Raising a lower bound with T1 and T2 operators, a few at a time: 6 electrons in 5 orbitals of the nitrate ion with the three bonds at N each 16° out of plane

The nitrate ion (NO₃⁻, SMILES O=[N+]([O-])[O-], with its heavy atoms numbered from the left), with the three bonds at N each 16° out of plane. Bond lengths in Å: O1–N, N–O3, N–O4 1.24. We keep 6 electrons in 5 delocalized RHF/6-31G* orbitals, named by their main parts, and freeze the other 26. Filled in the mean field: 1 = σ(O1–N), 2 = π(O1–N) + π(N–O4), 3 = π(O1–N) − π(N–O4). Empty: 4 = p(O1) − py(N) + p(O3) + p(O4), 5 = σ*(O1–N).

Let a_p and b_p remove an up and a down electron from orbital p, and E_pq = a_p†a_q + b_p†b_q. Then H = Σ h_pq E_pq + ½ Σ (pq|rs) (E_pq E_rs − δ_qr E_ps) is defined by these rounded integrals, with h_pq = h_qp and (pq|rs) = (qp|rs) = (rs|pq). Any others are set to zero. That can drop small repulsion integrals. With that and the rounding, this H is only a model of the active space. Energies are in millihartree.
h11 = −3829, h22 = −2652, h33 = −2392, h44 = −2201, h55 = −2352, h12 = 20, h13 = 28, h14 = −60, h15 = −60, h23 = −236, h24 = 81, h25 = 22, h34 = −143, h35 = 41, h45 = −73
(11|11) = 906, (11|22) = 525, (11|33) = 477, (11|44) = 545, (11|55) = 789, (22|22) = 478, (22|33) = 462, (22|44) = 473, (22|55) = 506, (33|33) = 507, (33|44) = 419, (33|55) = 471, (44|44) = 535, (44|55) = 540, (55|55) = 755
(12|12) = 46, (13|13) = 28, (14|14) = 29, (15|15) = 192, (23|23) = 170, (24|24) = 107, (25|25) = 22, (34|34) = 89, (35|35) = 19, (45|45) = 41
(11|13) = −10, (11|14) = 21, (11|15) = 4, (11|23) = 134, (11|24) = −52, (11|25) = −12, (11|34) = 72, (11|35) = −26, (11|45) = 33, (22|13) = −5, (22|14) = −4, (22|15) = −15, (22|24) = −11, (22|25) = −9, (22|34) = −2, (22|35) = −6, (22|45) = 2, (33|12) = −18, (33|13) = −14, (33|14) = 8, (33|15) = 50, (33|24) = 67, (33|25) = −13, (33|35) = 3, (33|45) = 6, (44|12) = 11, (44|13) = 5, (44|14) = −7, (44|15) = −64, (44|23) = 8, (44|24) = −72, (44|25) = 3, (44|34) = 2, (44|35) = −8, (44|45) = −5, (55|12) = −4, (55|13) = −10, (55|14) = 22, (55|15) = 15, (55|23) = 117, (55|24) = −40, (55|34) = 75, (55|35) = −19, (55|45) = 25
(12|13) = 31, (12|14) = −17, (12|15) = −22, (12|23) = −6, (12|24) = −22, (12|34) = −5, (12|35) = 12, (12|45) = 29, (13|14) = −3, (13|15) = −20, (13|23) = −16, (13|24) = −11, (13|25) = 9, (13|34) = −10, (13|35) = 16, (13|45) = 15, (14|15) = 23, (14|23) = 8, (14|24) = 17, (14|25) = 17, (14|34) = 9, (14|35) = 9, (14|45) = −12, (15|23) = 74, (15|24) = 89, (15|25) = −6, (15|34) = 60, (15|35) = 3, (15|45) = 31, (23|34) = 117, (23|35) = −15, (23|45) = 32, (24|25) = −6, (24|34) = 5, (24|35) = 14, (24|45) = 8, (25|34) = 6, (25|35) = 11, (25|45) = −7, (34|35) = −7, (34|45) = 22, (35|45) = 7

E₀ is the lowest energy of this finite-basis H for 6 electrons with total spin 0. ⟨H⟩ is linear in the moments γ_pq = ⟨E_pq⟩ and Γ(pq|rs) = ⟨E_pq E_rs⟩ − δ_qr γ_ps, the spin-free one- and two-electron reduced density matrices (RDMs). As H is real, we can take the state to be real, with γ_pq = γ_qp and Γ(pq|rs) = Γ(rs|pq) = Γ(qp|sr). Minimizing ⟨H⟩ over all values of the moments that meet a chosen set of necessary conditions is a semidefinite program, and gives a lower bound (the variational 2-RDM method, or bootstrap).

Our operators are the excitations E_pq, the triplet excitations M_pq = √6 b_p†a_q, the singlet pairs S_pq = b_q a_p + b_p a_q, the triplet pairs T_pq = √6 a_q a_p, the hole pairs S† and T†, and c_p = √2 a_p and c†. The square roots only clear fractions. Averaging a state over all directions of its spin leaves γ and Γ unchanged, so we always do so, for trial states too. Then γ and Γ determine the averages of our operators' products, through ⟨a_p†a_q⟩ = γ_pq/2, ⟨a_p†b_r†b_s a_q⟩ = [2Γ(pq|rs) + Γ(ps|rq)]/6 and ⟨a_p†a_r†a_s a_q⟩ = [Γ(pq|rs) − Γ(ps|rq)]/6, and the same with a and b exchanged.

The N-representability conditions that we impose are:
- Sum rules, two for the number of electrons and one for the total spin: Σ γ_pp = 6, Σ_r Γ(pq|rr) = 5γ_pq and Σ_r Γ(pr|rq) = −γ_pq.
- The square O†O has ⟨O†O⟩ ≥ 0 for every real combination O of the operators in a chosen basis, so that their moment matrix ⟨A†B⟩ is positive semidefinite. It has a block for each type of operator, and the constant 1 counts as type E. Complete blocks give the P (S, T), Q (S†, T†) and G (E, M) conditions.

For a cubic operator O, the three-body terms cancel in the anticommutator {O†, O} = O†O + OO†, which we take as its square. So ⟨{O†, O}⟩ ≥ 0 is one more condition on the same moments (Erdahl). Cubic operators in the basis get blocks of their own, with entries ⟨{A†, B}⟩. The blocks Ec and Ma hold the products E_pq c_r (spin 1/2) and M_pq a_r (spin 3/2), and if complete they give the T2 condition. Sc and Ta hold S_pq c_r (spin 1/2) and T_pq a_r (spin 3/2), and give T1. Not all are independent, as S_pq c_r + S_qr c_p + S_rp c_q = 0. As in the T2′ condition, block Ec can also take linear operators L′ and L″, through ⟨(O + L′)†(O + L′) + (O + L″)(O + L″)†⟩ ≥ 0.

This H is small enough to diagonalize, so we do that first. To make a trial state, we take the main kets of the exact lowest state, and optimize and round their amplitudes. This trial state, which we don't normalize, gives an upper bound. In its kets, pq creates the singlet pair a_p†b_q† + a_q†b_p†, and pp creates a_p†b_p†.
ψ = 1000|11 22 33⟩ − 96|11 22 44⟩ − 81|11 33 44⟩ − 63|22 33 55⟩ − 36|11 24 33⟩ − 28|15 24 33⟩ − 23|11 22 34⟩ − 23|15 22 34⟩ + 13|12 33 45⟩ + 12|12 33 44⟩ − 11|11 33 55⟩ − 10|15 22 44⟩ − 10|22 33 44⟩ − 9|11 22 55⟩ + 9|11 23 44⟩ + 8|13 22 44⟩ + 8|13 22 45⟩ + 8|15 22 33⟩ − 8|22 33 45⟩ + 8|33 44 55⟩ + 7|11 23 45⟩ + 7|11 23 55⟩ + 7|14 22 33⟩ + 7|22 44 55⟩ + 6|11 25 33⟩ + 5|11 22 35⟩ − 5|11 24 35⟩ + 5|15 23 44⟩ + 2|11 22 45⟩ + 2|11 44 55⟩ − 2|12 33 55⟩ − 2|14 22 55⟩ − 2|23 44 55⟩ + |14 23 55⟩ − |14 33 55⟩ − |15 33 44⟩ − |22 34 55⟩ + |24 33 55⟩ − |25 33 44⟩
Its energy is U ≈ −10536.818, and its correlation energy, counted from its first ket, is 50. The orbitals hold 1.98, 1.98, 1.98, 0.04 and 0.02 electrons. By the gap we mean U minus the lower bound, and by a gain or loss a rise or fall of the lower bound. We also use E₀ to judge our progress and decide when to stop.

We start with every linear and quadratic operator in the basis. The bound is then −10538.254.

At each step we look for single operators or small groups that would rule out the current minimizer, and shortlist them, mainly by cheap estimates that use ψ. We try each candidate by solving again, and keep the one that raises the bound most per operator. Those that we show or work through are picked afterwards: the winner, and a sample that favours large gains and violations. Choices are made before rounding, and ties or very near ties are broken arbitrarily. Gains, losses and computed bounds follow from the rounded gaps, so a very small gain or loss shows as zero. Moments, matrix entries, weights and other diagnostics are each rounded from unrounded values, so they can disagree in the last digits, or show as zero when small. Numbers are computed in floating point unless they are called proved. Proved bounds are rounded outwards, and the windows between them come from the printed numbers, as do percentages. By the minimizer we mean the optimal moments, taken near their analytic centre if they aren't unique.

The dual solution is a certificate: it writes ⟨H⟩ as the bound plus nonnegative terms, such as weighted squares. A term's slack is its value in ψ, so the slacks add up to the gap and show where the bound, or ψ, falls short. In a tight certificate, an operator's square can therefore have a large weight only if the operator nearly annihilates ψ. A certificate's split into squares isn't unique, so squares that we quote in different places can come from different splits.

Step 1. The gap is 1.436. We try 24 candidates, and show 6.
Slack in each block or other part of the certificate, leaving out any that rounds to zero: E 0.92, M 0.11, S 0.05, S† 0.13, T† 0.23.
The off-diagonal moments that lower the minimizer's energy most, relative to ψ, are Γ(15|15) = −0.131 (−0.125 in ψ; coefficient 192 in ⟨H⟩, counting every term with this moment), Γ(15|34) = −0.109 (−0.104 in ψ; coefficient 120 in ⟨H⟩), Γ(24|24) = −0.163 (−0.158 in ψ; coefficient 107 in ⟨H⟩) and Γ(11|34) = −0.0806 (−0.0784 in ψ; coefficient 144 in ⟨H⟩).
Gains from some candidates: M11a4 and M54a5 → 0.021; M21a2 and M41a5 → 0.000; M21a4, M41a5 and M51a5 → 0.006; M41a5 and M51a4 → 0.004; M41a5 and M51a5 → 0.005; S44c1, S45c1 and S55c1 → 0.005.
A larger group can help where its members can't. So when progress is slow, we may also add many of a block's operators at once, and repeatedly drop those that the certificate needs least. Of the groups along the way that are small enough for one step (never over 14) and keep over 15% of the gain that the pruning starts with, we take the one that gains most per operator. Blocks that are hardly violated or lack fewer than four operators are left out. A dash means that the operators added gain too little to be worth pruning, or that pruning left no such group. In block Ec the pruning starts from only 64 of the missing operators.
block | lowest eigenvalue if complete | missing operators | gain from all | group left by pruning | its gain | per operator
Ec | −0.0081 | 135 | 1.369 | – | – | –
Ma | −0.010 | 50 | 1.034 | M11a5, M12a4, M12a5, M13a4, M14a5, M21a4, M24a5, M31a4, M34a5, M41a3, M41a4, M41a5, M44a5, M51a2 | 0.375 | 0.027
Sc | −0.012 | 50 | 0.935 | S12c5, S22c1, S24c5, S25c1, S33c1, S33c2, S33c5, S34c2, S35c1, S44c1, S44c2, S44c5, S55c1, S55c3 | 0.147 | 0.011
We keep M11a5, M12a4, M12a5, M13a4, M14a5, M21a4, M24a5, M31a4, M34a5, M41a3, M41a4, M41a5, M44a5 and M51a2.

If a square averages to −v at the minimizer, forcing it up to zero should raise the bound by about kv²/2, where k is its stiffness. A new operator often gains more than that, since it allows other squares too. One extra solve gives the stiffness of every square: 1/k = gᵀ(∇²Φ)⁻¹g, where g is the gradient of that average with respect to the independent moments, and Φ = −μ Σ log det is the interior-point solver's barrier, summed over the blocks and scalar inequalities, at the central path's point with μ = gap/200.

Step 2. The gap is 1.061. We try 42 candidates, and show 7.
Slack by part: E 0.59, M 0.06, S 0.05, S† 0.13, T† 0.09, Ma 0.14.
Terms with most slack, taking at most one from each block: the square of E15 + 0.32 E24 + 0.16 E34 + 0.13 E14 + … with weight 610 has 0.33.
Off the diagonal, the energy is lowered most by Γ(15|15) = −0.130 (−0.125 in ψ; coefficient 192 in ⟨H⟩), Γ(24|24) = −0.165 (−0.158 in ψ; coefficient 107 in ⟨H⟩), Γ(15|34) = −0.1069 (−0.1038 in ψ; coefficient 120 in ⟨H⟩) and Γ(11|34) = −0.0806 (−0.0784 in ψ; coefficient 144 in ⟨H⟩).
The minimizer has Γ(55|55) = 0.0101 (0.0085 in ψ) and Γ(44|55) = 0.0132 (0.0098 in ψ). For A = M51a5, B = M41a5, C = M11a5 and D = M41a4,
⟨{A†, A}⟩ = 3γ55 − Γ(11|55) − 2Γ(15|51) − 3Γ(55|55) = 0.00372
⟨{A†, B}⟩ = 3γ45 − 2Γ(11|45) − Γ(14|51) − 3Γ(45|55) = 0.00305, ⟨{B†, B}⟩ = 3γ44 − 2Γ(11|44) + Γ(11|55) − Γ(14|41) − Γ(15|51) − 2Γ(44|55) − Γ(45|54) = 0.0027
⟨{A†, C}⟩ = 3γ15 − 3Γ(11|15) − 3Γ(15|55) = −0.00111, ⟨{B†, C}⟩ = 3γ14 − 3Γ(11|14) − 2Γ(14|55) − Γ(15|54) = 0.0006, ⟨{C†, C}⟩ = 3γ11 − 3Γ(11|11) − Γ(11|55) − 2Γ(15|51) = 0.0050
⟨{A†, D}⟩ = −Γ(44|55) − 2Γ(45|54) = −0.0111, ⟨{B†, D}⟩ = Γ(11|45) − Γ(14|51) − 3Γ(44|45) = −0.0080, ⟨{C†, D}⟩ = −2Γ(14|45) − Γ(15|44) = −0.0038, ⟨{D†, D}⟩ = 3γ44 − Γ(11|44) − 2Γ(14|41) − 3Γ(44|44) = 0.045
So O = A − 0.6B + 0.4C + 0.2D has ⟨{O†, O}⟩ = −0.00067, against 0.0036 in ψ.
Adding M51a5 would give the enlarged matrix the lowest eigenvalue −0.0011, whose eigenvector's square has stiffness 23000, which suggests a gain of 0.014. It gains 0.018.
Other candidates:
add | lowest eigenvector of the enlarged matrix | eigenvalue −v | eigenvector's square in ψ | k | kv²/2 | gain
M23a5 | 0.7 M44a5 − 0.5 M11a5 + 0.3 M41a5 + 0.05 M23a5 + … | −0.000082 | 0.00090 | 430000 | 0.001 | 0.005
M31a5 | 0.6 M41a5 − 0.6 M31a5 − 0.4 M11a5 + 0.2 M44a5 + … | −0.0019 | 0.0017 | 15000 | 0.027 | 0.038
M31a5, M51a4 | 0.8 M41a5 − 0.5 M31a5 − 0.3 M11a5 + 0.2 M44a5 + … | −0.0034 | 0.0014 | 12000 | 0.069 | 0.076
M41a2 | 0.6 M44a5 − 0.5 M21a4 + 0.4 M11a5 + 0.018 M41a2 + … | −0.00058 | 0.00038 | 200000 | 0.034 | 0.062
M51a4 | M41a5 − 0.1 M11a5 + 0.1 M44a5 + 0.1 M51a4 + … | −0.0017 | 0.00083 | 25000 | 0.036 | 0.031
M52a4 | 0.6 M41a5 + 0.4 M44a5 + 0.4 M11a5 − 0.06 M52a4 + … | −0.00019 | 0.0010 | 220000 | 0.004 | 0.012
We keep M41a2.

Step 3. The gap is 0.999. We try 41 candidates, and show 10.
The minimizer has Γ(44|55) = 0.0131 (0.0098 in ψ) and Γ(11|44) = 0.0809 (0.0792 in ψ). For A = M41a5, B = M31a5, C = M41a4 and D = M14a5,
⟨{A†, A}⟩ = 3γ44 − 2Γ(11|44) + Γ(11|55) − Γ(14|41) − Γ(15|51) − 2Γ(44|55) − Γ(45|54) = 0.00268
⟨{A†, B}⟩ = 3γ34 − 2Γ(11|34) − Γ(13|41) − 2Γ(34|55) − Γ(35|54) = 0.00155, ⟨{B†, B}⟩ = 3γ33 − 2Γ(11|33) + Γ(11|55) − Γ(13|31) − Γ(15|51) − 2Γ(33|55) − Γ(35|53) = 0.00401
⟨{A†, C}⟩ = Γ(11|45) − Γ(14|51) − 3Γ(44|45) = −0.00783, ⟨{B†, C}⟩ = −2Γ(34|45) − Γ(35|44) = 0.0032, ⟨{C†, C}⟩ = 3γ44 − Γ(11|44) − 2Γ(14|41) − 3Γ(44|44) = 0.0447
⟨{A†, D}⟩ = −3Γ(14|14) = 0.059, ⟨{B†, D}⟩ = −3Γ(13|14) = 0.000, ⟨{C†, D}⟩ = 3Γ(14|15) = −0.042, ⟨{D†, D}⟩ = 3γ11 − 2Γ(11|44) − 2Γ(11|55) − Γ(14|41) − Γ(15|51) + Γ(44|55) − Γ(45|54) = 5.81
So O = A − 0.5B + 0.2C − 0.01D has ⟨{O†, O}⟩ = −0.00028, against 0.0038 in ψ.
Adding M31a5 would give eigenvalue −0.0020 and stiffness 15000, so we expect 0.030. It gains 0.043.
Gains from other candidates: M11a2 and M53a5 → 0.077; M11a4, M31a5 and M51a4 → 0.107; M22a5 → 0.025; M31a5 and M51a4 → 0.073; M31a5, M51a4 and M54a5 → 0.103; M32a5 → 0.039; M33a5 → 0.025; M53a4 → 0.023; M53a5 → 0.029.
We keep M31a5, which takes two electrons from σ(O1–N) and σ*(O1–N) and puts one into π(O1–N) − π(N–O4). Since M31a5 takes an electron from the nearly empty σ*(O1–N), and its adjoint puts an electron into the nearly full σ(O1–N), both nearly annihilate ψ, and its square averages to only 0.0042 there. The new certificate has M31a5 in the square of M11a5 − 0.74 M44a5 − 0.63 M41a5 + 0.5 M31a5 + …, with weight 21, and its cross terms with M31a5 supply 26 of the coefficient 144 of Γ(11|34) in ⟨H⟩.

Step 4. The gap is 0.956. We try 39 candidates, and show 10.
The minimizer has Γ(44|55) = 0.0127 (0.0098 in ψ) and Γ(11|44) = 0.0806 (0.0792 in ψ). For A = M41a5, B = M52a5, C = M41a4 and D = M24a5,
⟨{A†, A}⟩ = 3γ44 − 2Γ(11|44) + Γ(11|55) − Γ(14|41) − Γ(15|51) − 2Γ(44|55) − Γ(45|54) = 0.00290
⟨{A†, B}⟩ = −2Γ(12|54) − Γ(14|52) = 0.00691, ⟨{B†, B}⟩ = 3γ55 − Γ(22|55) − 2Γ(25|52) − 3Γ(55|55) = 0.0319
⟨{A†, C}⟩ = Γ(11|45) − Γ(14|51) − 3Γ(44|45) = −0.00788, ⟨{B†, C}⟩ = 0, ⟨{C†, C}⟩ = 3γ44 − Γ(11|44) − 2Γ(14|41) − 3Γ(44|44) = 0.045
⟨{A†, D}⟩ = −3Γ(14|24) = 0.0783, ⟨{B†, D}⟩ = −3Γ(24|25) = −0.006, ⟨{C†, D}⟩ = Γ(14|25) + 2Γ(15|24) = −0.245, ⟨{D†, D}⟩ = 3γ22 − 2Γ(22|44) − 2Γ(22|55) − Γ(24|42) − Γ(25|52) + Γ(44|55) − Γ(45|54) = 5.81
So O = A − 0.2B + 0.1C − 0.01D has ⟨{O†, O}⟩ = −0.00023, against 0.0014 in ψ.
Adding M52a5 would give eigenvalue −0.00068 and stiffness 54000, so we expect 0.012. It gains 0.013.
Other candidates:
add | eigenvector | −v | in ψ | k | kv²/2 | gain
M11a2, M13a5, M53a5, M54a5 | 0.6 M41a5 + 0.6 M54a5 − 0.3 M11a2 − 0.3 M53a5 + … | −0.0043 | 0.00043 | 9400 | 0.087 | 0.172
M11a2, M51a5, M53a5 | 0.7 M41a5 − 0.5 M51a5 − 0.3 M53a5 − 0.2 M11a2 + … | −0.0031 | 0.00049 | 19000 | 0.091 | 0.107
M11a4 | 0.7 M41a5 − 0.5 M31a5 + 0.3 M11a4 + 0.2 M11a5 + … | −0.00080 | 0.0019 | 27000 | 0.009 | 0.018
M21a5 | 0.7 M21a5 + 0.5 M41a5 − 0.4 M11a5 + 0.3 M21a4 + … | −0.00030 | 0.0011 | 19000 | 0.001 | 0.001
M32a5 | 0.7 M44a5 − 0.4 M31a4 − 0.4 M11a5 − 0.2 M32a5 + … | −0.00054 | 0.00084 | 82000 | 0.012 | 0.026
M51a3 | 0.5 M31a5 − 0.5 M44a5 − 0.5 M41a5 − 0.008 M51a3 + … | −0.00030 | 0.0011 | 120000 | 0.005 | 0.014
M51a4 | 0.9 M41a5 − 0.4 M31a5 − 0.2 M11a5 + 0.1 M51a4 + … | −0.0015 | 0.0011 | 29000 | 0.033 | 0.030
M53a5 | 0.7 M41a5 + 0.5 M44a5 − 0.2 M21a4 − 0.2 M53a5 + … | −0.00092 | 0.0011 | 38000 | 0.016 | 0.023
M54a5 | 0.6 M41a5 − 0.6 M31a5 + 0.4 M54a5 + 0.1 M12a5 + … | −0.0012 | 0.0024 | 14000 | 0.010 | 0.013
We keep M11a2, M13a5, M53a5 and M54a5. Since M13a5 puts an electron into the nearly full σ(O1–N), and its adjoint puts an electron into the nearly full π(O1–N) − π(N–O4), both nearly annihilate ψ, and its square averages to only 0.082 there. The new certificate has M13a5 in the square of M11a5 − 0.9 M54a5 − 0.43 M12a5 − 0.34 M13a5 + …, with weight 34.

Step 5. The gap is 0.784. We try 36 candidates, and show 6.
Terms with most slack: the square of E15 + 0.38 E24 + 0.18 E34 + 0.11 E14 + … with weight 553 has 0.31.
Gains from some candidates: M12a3 → 0.016; M21a5 → 0.030; M22a5, M23a4 and M51a5 → 0.081; M42a4 → 0.020; M51a3 → 0.032; M51a5 → 0.030.
We again add many operators at once and prune them. In block Ec the pruning starts from only 64 of the missing operators.
block | lowest eigenvalue if complete | missing operators | gain from all | group left by pruning | its gain | per operator
Ec | −0.0056 | 135 | 0.717 | – | – | –
Ma | −0.0050 | 30 | 0.382 | M21a5, M22a4, M32a4, M42a3, M42a4 | 0.180 | 0.036
Sc | −0.0081 | 50 | 0.310 | S12c5, S22c1, S22c3, S22c4, S24c5, S25c1, S33c1, S33c4, S34c2, S35c1, S44c1, S44c5, S55c1, S55c3 | 0.048 | 0.0034
We keep M21a5, M22a4, M32a4, M42a3 and M42a4.

Step 6. The gap is 0.604. We try 30 candidates, and show 5.
Gains from some candidates: M11a4 → 0.019; M32a3 and M53a4 → 0.036; M32a5 → 0.010; M51a3 → 0.019; M51a4 → 0.025.
We again add many operators at once and prune them. In block Ec the pruning starts from only 64 of the missing operators.
block | lowest eigenvalue if complete | missing operators | gain from all | group left by pruning | its gain | per operator
Ec | −0.0040 | 135 | 0.537 | – | – | –
Ma | −0.0034 | 25 | 0.202 | M33a4, M51a3 | 0.065 | 0.033
Sc | −0.0061 | 50 | 0.149 | – | – | –
We keep M33a4 and M51a3.

Step 7. The gap is 0.539. We try 27 candidates, and show 4.
Terms with most slack: the square of E15 + 0.35 E24 + 0.17 E34 − 0.1 E44 + … with weight 581 has 0.29.
Gains from some candidates: M32a5 → 0.016; M42a5 and M43a5 → 0.023; M51a4 → 0.017; M51a5 → 0.009.
We again add many operators at once and prune them. In block Ec the pruning starts from only 64 of the missing operators.
block | lowest eigenvalue if complete | missing operators | gain from all | group left by pruning | its gain | per operator
Ec | −0.0031 | 135 | 0.472 | – | – | –
Ma | −0.0024 | 23 | 0.137 | M23a4, M32a5 | 0.032 | 0.016
Sc | −0.0046 | 50 | 0.108 | – | – | –
We keep M51a4.

Step 8. The gap is 0.522. We try 27 candidates.
Slack by part: E 0.31, M 0.03, S 0.02, S† 0.06, T† 0.03, Ma 0.07.
As a check, we then solve for each operator not yet in block Ma, with these gains: M11a3 → 0.004; M11a4 → 0.000; M12a3 → 0.002; M21a2 → 0.001; M21a3 → 0.001; M22a3 → 0.004; M22a5 → 0.008; M23a4 → 0.013; M23a5 → 0.013; M31a2 → 0.002; M31a3 → 0.001; M32a3 → 0.006; M32a5 → 0.012; M33a5 → 0.008; M42a5 → 0.006; M43a4 → 0.008; M43a5 → 0.004; M51a5 → 0.015; M52a3 → 0.007; M52a4 → 0.009; M52a5 → 0.006; M53a4 → 0.004.
The best of these is also the best of our candidates. We keep M51a5, which takes two electrons from σ(O1–N) and σ*(O1–N) and puts one into σ*(O1–N). The new certificate has M51a5 in the square of M51a5 − 0.71 M41a5 + 0.38 M53a5 − 0.29 M22a4 + …, with weight 22, and its cross terms with M51a5 supply −95 of the coefficient −146 of γ45 in ⟨H⟩.

Step 9. The gap is 0.507. We try 30 candidates, and show 7.
add | eigenvector | −v | in ψ | k | kv²/2 | gain
M22a5 | 0.5 M41a5 + 0.5 M22a5 − 0.3 M21a5 + 0.3 M21a4 + … | −0.00042 | 0.00024 | 59000 | 0.005 | 0.009
M23a4 | 0.7 M23a4 − 0.4 M31a5 + 0.3 M54a5 + 0.3 M51a5 + … | −0.00038 | 0.00020 | 71000 | 0.005 | 0.012
M23a5 | 0.6 M41a5 − 0.6 M33a4 + 0.2 M42a4 + 0.1 M23a5 + … | −0.00017 | 0.00024 | 270000 | 0.004 | 0.009
M31a3 | 0.8 M51a5 − 0.3 M32a4 + 0.3 M53a5 + 0.1 M31a3 + … | −0.000077 | 0.00010 | 620000 | 0.002 | 0.003
M42a5, M43a5 | 0.5 M41a4 − 0.4 M31a5 + 0.4 M42a5 − 0.3 M33a4 + … | −0.00059 | 0.00025 | 32000 | 0.006 | 0.009
M52a4 | 0.5 M51a5 − 0.5 M41a5 + 0.3 M12a4 + 0.06 M52a4 + … | −0.00014 | 0.00022 | 430000 | 0.004 | 0.010
M53a4 | 0.7 M44a5 − 0.3 M21a4 − 0.3 M22a4 + 0.05 M53a4 + … | −0.000089 | 0.00016 | 440000 | 0.002 | 0.004
We keep M23a4. To see why M23a4 and M42a3 go together, note that M23a4|11 33 44⟩ = M42a3|11 22 33⟩. These kets have amplitudes −81 and 1000 in ψ, so they cancel in M23a4 + 0.081 M42a3. Its square averages to 0.0029 in ψ, against 0.041 for M23a4 alone. The new certificate has M23a4 in the square of M23a4 − 0.82 M31a5 − 0.8 M33a4 + 0.36 M11a5 + …, with weight 34, and its cross terms with M23a4 supply −166 of the coefficient −472 of γ23 in ⟨H⟩.

Step 10. The gap is 0.495. We try 23 candidates, and show 6.
add | eigenvector | −v | in ψ | k | kv²/2 | gain
M12a3 | 0.5 M23a4 + 0.4 M51a5 − 0.4 M11a5 − 0.04 M12a3 + … | −0.000034 | 0.00019 | 800000 | <0.001 | 0.001
M21a3 | 0.8 M41a5 − 0.3 M54a5 − 0.3 M11a5 + 0.04 M21a3 + … | −0.000054 | 0.00026 | 190000 | <0.001 | 0.000
M22a5 | 0.4 M22a5 + 0.4 M41a5 − 0.4 M44a5 + 0.3 M21a4 + … | −0.00032 | 0.00021 | 87000 | 0.004 | 0.008
M23a5 | 0.6 M23a4 + 0.4 M33a4 − 0.3 M41a5 − 0.1 M23a5 + … | −0.00022 | 0.00022 | 240000 | 0.006 | 0.010
M32a5 | 0.5 M23a4 + 0.3 M33a4 − 0.3 M31a5 + 0.2 M32a5 + … | −0.00022 | 0.00022 | 280000 | 0.007 | 0.012
M43a4 | 0.5 M32a4 + 0.5 M54a5 − 0.4 M21a5 − 0.3 M43a4 + … | −0.00019 | 0.00013 | 220000 | 0.004 | 0.011
We keep M32a5, which takes two electrons from π(O1–N) + π(N–O4) and σ*(O1–N) and puts one into π(O1–N) − π(N–O4).

Step 11. The gap is 0.483. We try 19 candidates, and show 7.
add | eigenvector | −v | in ψ | k | kv²/2 | gain
M43a4 | 0.6 M32a4 − 0.4 M21a5 + 0.3 M54a5 − 0.3 M43a4 + … | −0.00015 | 0.00011 | 290000 | 0.003 | 0.009
M22a5 | 0.5 M22a5 + 0.4 M41a5 + 0.4 M51a5 + 0.4 M21a4 + … | −0.00065 | 0.00020 | 42000 | 0.009 | 0.009
M33a5 | 0.5 M33a5 − 0.5 M41a5 − 0.4 M51a5 + 0.3 M44a5 + … | −0.00051 | 0.00020 | 50000 | 0.007 | 0.009
M42a5 | 0.4 M32a4 + 0.4 M41a5 − 0.4 M54a5 − 0.2 M42a5 + … | −0.00029 | 0.00027 | 66000 | 0.003 | 0.007
M43a5 | 0.5 M41a5 − 0.4 M33a4 − 0.4 M54a5 + 0.1 M43a5 + … | −0.00028 | 0.00023 | 81000 | 0.003 | 0.004
M52a3 | 0.5 M23a4 + 0.4 M13a4 + 0.4 M33a4 + 0.02 M52a3 + … | −0.000081 | 0.00017 | 550000 | 0.002 | 0.004
M52a4 | 0.5 M41a5 − 0.5 M51a5 − 0.3 M12a4 − 0.06 M52a4 + … | −0.00013 | 0.00020 | 470000 | 0.004 | 0.008
We keep M43a4.

Step 12. The gap is 0.474. We try 18 candidates, and show 7.
add | eigenvector | −v | in ψ | k | kv²/2 | gain
M21a2 | 0.6 M51a5 − 0.5 M11a5 + 0.3 M22a4 − 0.2 M21a2 + … | −0.00018 | 0.00015 | 130000 | 0.002 | 0.004
M22a5 | 0.6 M22a5 + 0.5 M51a5 + 0.4 M41a5 + 0.4 M21a4 + … | −0.00057 | 0.00018 | 43000 | 0.007 | 0.007
M23a5 | 0.5 M41a5 − 0.3 M51a5 + 0.3 M32a5 + 0.3 M23a5 + … | −0.00019 | 0.00024 | 80000 | 0.001 | 0.003
M33a5 | 0.5 M51a5 − 0.5 M33a5 + 0.4 M41a5 − 0.3 M44a5 + … | −0.00043 | 0.00017 | 51000 | 0.005 | 0.007
M42a5 | 0.5 M32a4 − 0.4 M54a5 + 0.4 M51a5 − 0.2 M42a5 + … | −0.00026 | 0.00025 | 83000 | 0.003 | 0.006
M52a4 | 0.4 M51a5 + 0.4 M32a4 + 0.4 M12a4 + 0.09 M52a4 + … | −0.00024 | 0.00018 | 230000 | 0.007 | 0.017
M52a5 | 0.6 M51a5 + 0.3 M44a5 − 0.3 M33a4 + 0.2 M52a5 + … | −0.00012 | 0.00011 | 390000 | 0.003 | 0.005
We keep M52a4.

Step 13. The gap is 0.457. We try 16 candidates, and show 4.
Gains from some candidates: M22a5 → 0.006; M23a5 → 0.003; M31a2 → 0.003; M33a5 → 0.006.
We again add many operators at once and prune them. In block Ec the pruning starts from only 64 of the missing operators.
block | lowest eigenvalue if complete | missing operators | gain from all | group left by pruning | its gain | per operator
Ec | −0.0022 | 135 | 0.390 | – | – | –
Ma | −0.00091 | 17 | 0.055 | M11a3, M12a3, M21a2, M21a3, M23a5, M42a5, M43a5, M52a3 | 0.040 | 0.0050
Sc | −0.0011 | 50 | 0.043 | – | – | –
We keep M22a5, which takes two electrons from π(O1–N) + π(N–O4) and σ*(O1–N) and puts one into π(O1–N) + π(N–O4).

At steps 3 and 9 we also tried adding many operators at once and pruning them, but got no better small group. With 34 operators added, the bound is −10537.269 and the gap is 0.451. We stop here, after trying two more steps and undoing them, because they gain little per operator. The first one's best candidate, M11a3, M42a5 and M43a5, would gain 0.017, which is only 0.0057 per operator. Adding many operators at once and pruning them gives no better small group.

To judge what completing one block would gain, we can add up kv²/2 over the negative eigenvectors that it would have at the last minimizer:
block | lowest eigenvalue | Σ kv²/2 | gain
Ec | −0.0021 | 0.24 | 0.384
Ma | −0.00057 | 0.026 | 0.049
Sc | −0.0011 | 0.047 | 0.040
Ta | 0 | 0 | 0.000
Completing every cubic block would leave a gap of 0.064.

To see which of the first 12 choices still matter, we take each out of the final basis in turn:
operators | gain when added | loss if removed now
M11a5, M12a4, M12a5, M13a4, M14a5, M21a4, M24a5, M31a4, M34a5, M41a3, M41a4, M41a5, M44a5, M51a2 | 0.375 | 0.783
M41a2 | 0.062 | 0.024
M31a5 | 0.043 | 0.027
M11a2, M13a5, M53a5, M54a5 | 0.172 | 0.095
M21a5, M22a4, M32a4, M42a3, M42a4 | 0.180 | 0.139
M33a4, M51a3 | 0.065 | 0.050
M51a4 | 0.017 | 0.015
M51a5 | 0.015 | 0.017
M23a4 | 0.012 | 0.020
M32a5 | 0.012 | 0.013
M43a4 | 0.009 | 0.011
M52a4 | 0.017 | 0.016

Call an orbital full if it holds over 1.5 electrons in ψ, empty if under 0.5, and otherwise half-full. This is what the bound loses when a whole class of operators is taken out of the basis, leaving aside the constant and any linear operators:
block | takes electrons from | puts them into | operators | loss
Ma | full, full | full | 1 | 0.020
Ma | empty, full | full | 15 | 0.707
Ma | empty, empty | full | 3 | 0.171
Ma | full, full | empty | 5 | 0.160
Ma | empty, full | empty | 8 | 0.234
Ma | empty, empty | empty | 2 | 0.189

The sum-of-squares certificate for the conditions that we chose, rounded to rational numbers and verified in exact arithmetic, proves E₀ ≥ −10537.269. These are some of its main squares:
weight | operator | slack
636 | E15 + 0.26 E24 + 0.17 E34 + 0.15 + … | 0.273
139 | M22a4 + 0.54 M33a4 − 0.51 M11a5 − 0.24 M31a5 + … | 0.011
102 | M21a5 − 0.65 M32a4 − 0.5 M33a4 − 0.31 M31a5 + … | 0.014
87 | M44a5 − 0.44 M21a4 − 0.33 M31a4 + 0.18 M12a4 + … | 0.011
57 | M23a4 − 0.79 M31a5 − 0.24 M33a4 + 0.16 M51a5 + … | 0.007
35 | M54a5 − 0.83 M33a4 + 0.67 M32a4 − 0.54 M11a5 + … | 0.015

With the trial state, we have proved −10537.269 ≤ E₀ ≤ −10536.818, a window of 0.451, or 0.90% of ψ's correlation energy. Our earlier diagonalization gave E₀ ≈ −10536.850, so the lower bound is off by 0.419 and the upper by 0.032.